Gap of a valence-bond solid of spins 5/2 and 2

An infinite chain repeats the sites A, B, C, of spins 5/2, 2, 5/2. H = Σhᵢ has 2P(7/2) + 2P(9/2) on AB, 4P(7/2) + 4P(9/2) on BC and P(3) + P(4) + P(5) on CA, where P(J) projects two neighbours on total spin J. Bound the bulk gap Δ.

All bounds are rounded outwards (lower ones down, upper ones up). The percentage width comes from the printed bounds, as does the percentage after “at least”, which is rounded down.

The ground state Ω has n = 2, 2, 3 spin-½ singlets on AB, BC, CA, which caps J at 5/2, 5/2, 2, and is unique by the AKLT argument. With x = Sᵢ·Sᵢ₊₁:
AB: J = 1/2, 3/2, 5/2, 7/2, 9/2 has x = −7, −11/2, −3, 1/2, 5, so h = −(x + 7)(2x + 11)(x + 3)(6x − 35)/5040
BC: J = 1/2, 3/2, 5/2, 7/2, 9/2 has x = −7, −11/2, −3, 1/2, 5, so h = −(x + 7)(2x + 11)(x + 3)(6x − 35)/2520
CA: J = 0, 1, 2, 3, 4, 5 has x = −35/4, −31/4, −23/4, −11/4, 5/4, 25/4, so h = (4x + 35)(4x + 31)(4x + 23)(48x² − 408x + 755)/12902400

Upper bounds. The single mode ΣuᵢSᵢᶻΩ is orthogonal to Ω. Sᵢᶻ raises a bond's total spin J by at most 1, so the bond costs K|uᵢ − uᵢ₊₁|², with K the product of the top J's probability, the mean squared matrix element and the first penalty. Correlations are ⟨SᵢᶻSⱼᶻ⟩ = (Sᵢ+1)(Sⱼ+1)/3 times −n/(n+2) for each bond between.
bond | J: probability | squared element | K | −n/(n+2)
AB | 1/2: 3/10, 3/2: 21/50, 5/2: 7/25 | 5/2 → 7/2: 6/7 | 12/25 | −1/2
BC | 1/2: 3/10, 3/2: 21/50, 5/2: 7/25 | 5/2 → 7/2: 6/7 | 24/25 | −1/2
CA | 0: 2/9, 1: 7/15, 2: 14/45 | 2 → 3: 27/20 | 21/50 | −3/5
For uᵢ = (−1)ⁱ a cell has energy 186/25 and squared norm 563/17, so Δ ≤ 0.225. Multiplying uᵢ by 5, −1, 3 on A, B, C changes these to 192/5 and 11272/51, so Δ ≤ 0.174. Optimizing a plane wave that alters Ω's matrix-product tensors on 1, 2, 3 sites (23, 117, 602 parameters, 1 s) gives Δ ≤ 0.174, 0.138, 0.131 at a phase per cell of π. On 2 sites, waves with Sᶻ = 0, 1, 2 give 0.138, 0.138, 0.387.

On three sites the penalized spins of the two bonds overlap by 6j symbols. The lowest sectors of h₁ + h₂ with several states in which both bonds can be penalized:
sites | total spin | bond spins | overlaps | least nonzero level
ABC | 2 | 7/2,9/2 × 7/2,9/2 | [[17/45,2√5/63], [2√5/63,1/126]] | 1.509
ABC | 3 | 7/2,9/2 × 7/2,9/2 | [[38/63,4√11/63], [4√11/63,5/126]] | 2401E⁴ − 28812E³ + 116130E² − 178164E + 83952 = 0, E = 0.8493
ABC | 4 | 7/2,9/2 × 7/2,9/2 | [[2/3,4√5/21], [4√5/21,5/42]] | 2401E⁴ − 28812E³ + 109074E² − 135828E + 29040 = 0, E = 0.2672
ABC | 5 | 7/2,9/2 × 7/2,9/2 | [[23/63,2√455/63], [2√455/63,5/18]] | (E − 6)(49E² − 294E + 342) = 0, E = (21 − 3√11)/7
BCA | 1 | 7/2 × 3 | [[√70/35]] | 35E² − 175E + 132 = 0, E = 0.9257
BCA | 2 | 7/2,9/2 × 3,4 | [[22√7/105,8√5/105], [√35/42,1/42]] | 8575E⁴ − 85750E³ + 270739E² − 281820E + 88272 = 0, E = 0.5828
BCA | 3 | 7/2,9/2 × 3,4,5 | [[29√210/630,13√2/42,√33/63], [√2310/126,√22/42,√3/126]] | (E − 1)(12005E⁴ − 120050E³ + 357602E² − 287385E + 39600) = 0, E = 0.1729
BCA | 4 | 7/2,9/2 × 3,4,5 | [[√154/42,3√10/14,√35/21], [√770/42,3√2/14,√7/42]] | (E − 1)(E − 5)(49E² − 245E + 165) = 0, E = (35 − √565)/14
CAB | 1 | 3 × 7/2 | [[√70/35]] | 35E² − 105E + 66 = 0, E = 0.8964
CAB | 2 | 3,4 × 7/2,9/2 | [[22√7/105,√35/42], [8√5/105,1/42]] | 8575E⁴ − 51450E³ + 105357E² − 84546E + 22068 = 0, E = 0.5188
CAB | 3 | 3,4,5 × 7/2,9/2 | [[29√210/630,√2310/126], [13√2/42,√22/42], [√33/63,√3/126]] | (E − 1)(24010E⁴ − 144060E³ + 273567E² − 172431E + 19800) = 0, E = 0.1462
CAB | 4 | 3,4,5 × 7/2,9/2 | [[√154/42,√770/42], [3√10/14,3√2/14], [√35/21,√7/42]] | (E − 1)(E − 3)(98E² − 294E + 165) = 0, E = (21 − √111)/14
Over all sectors, listed or not, the nonzero levels are at least 0.2671 on ABC; 0.1728 on BCA; 0.1461 on CAB. As H² ≥ Σ(hᵢ + hᵢ₊₁)² − Σhᵢ², and h² is at most its largest weight times h, H² ≥ γH holds with γ, set by BC, equal to 0.2671 + 0.1728 − 4, which is not positive.

Lower bounds. Let εₘ be the least nonzero level of m consecutive terms with open ends. Terms more than 1 apart commute, so their products are ≥ 0, and ‖h‖ ≤ 4. Squaring the block and adding its translates, as Knabe did, then gives Δ ≥ (mεₘ − 4)/(m − 1), which no length below makes positive. More flexibly, a semidefinite program makes Σᵢⱼhᵢhⱼ/(m − |i − j|) − γΣhᵢ/m + Y⊗1 − 1⊗Y ≥ 0 on the block, where Y acts on the excited states of m − 1 terms, within each total spin. Over all translates Y cancels and only distant products are missing, so H² ≥ γH and Δ ≥ γ.
m | largest matrix | εₘ ≥ | its total spin and sites | unknowns in Y | γ | seconds
2 | 5 | 0.1461 | 3, CAB | 7 | fails (≈ −1.5) | 0.08
3 | 22 | 0.1363 | 1, BCAB | 139 | fails (≈ −0.12) | 0.3
4 | 105 | 0.1496 | 7/2, ABCAB | 2958 | 0.0949 | 9.8
5 | 470 | 0.1484 | 2, CABCAB | – | not run | 2

What mattered at m = 4. Each version of that inequality is limited by a worst block state (uncertified), whose products at distance 0, 1, … add up to about the best γ, in units of its energy. With Y = 0 it has 5, 31, 46, 18% of its energy on successive terms, whereas Y forces equal shares, on average over where the block starts.
version | % of its energy in the leading parts of h | products by distance | γ
Y = 0 | AB(7/2): 39, CA(3): 27, BC(7/2): 19, AB(9/2): 7, the rest: 8 | 2.140, −2.751, 0.275, 0.003 | none
no products beyond distance 1 | CA(3): 30, AB(7/2): 29, BC(7/2): 21, CA(4): 8, the rest: 12 | 2.130, −2.532 | none
full | CA(3): 51, AB(7/2): 26, BC(7/2): 14, CA(4): 4, the rest: 5 | 1.7667, −1.9154, 0.2332, 0.0104 | 0.0949

So 0.0949 ≤ Δ ≤ 0.131, a width of 28% of the upper bound. The bound from the best explicit u above is too high by at least 32%.